A separable force with a repulsive part

An s wave u(r), with u(0) = 0, has the energy ∫u′² − g(∫Au)² + h(∫Bu)², where A = e^(−r/2), B = e^(−3r), g = 60 and h = 12. Enclose its lowest energy E₀.

Bounds are rounded outwards (lower ones down, upper ones up), and the test's values are rounded towards 1. Gaps and percentages come from the rounded numbers as printed.

Dropping both positive terms, E₀ ≥ −g∫A² = −60(1) = −60. To keep the kinetic energy, let [·, ·] be the form of the inverse of κ² − d²/dr², so that [e^(−ar), e^(−br)] = 1/((a + b)(a + κ)(b + κ)). By Cauchy–Schwarz, E₀ ≥ −κ² exactly when g([A, A] − [A, B]²/(1/h + [B, B])) ≤ 1.

Without the repulsion, κ = 8 passes, as g[A, A] = 60(4/289) = 240/289 ≤ 1. So E₀ ≥ −64.

At κ = 15/2, [A, A] = 1/64, [A, B] = 1/294 and [B, B] = 2/1323. The test gives 60(1/64 − (1/294)²/(449/5292)) ≤ 0.93, so E₀ ≥ −225/4.

At κ = 7, [A, A] = 4/225, [A, B] = 2/525 and [B, B] = 1/600. The test gives 60(4/225 − (2/525)²/(17/200)) ≥ 1.056, so E₀ < −49.

So −56.3 ≤ E₀ ≤ −49.0, a gap of 14% of the binding energy. Numerically (uncertified) E₀ ≈ −51.99. On the same scale the lower bounds −60.0, −64.0 and −56.3 miss it by 15%, 23% and 8.3%, and the upper by 5.8%.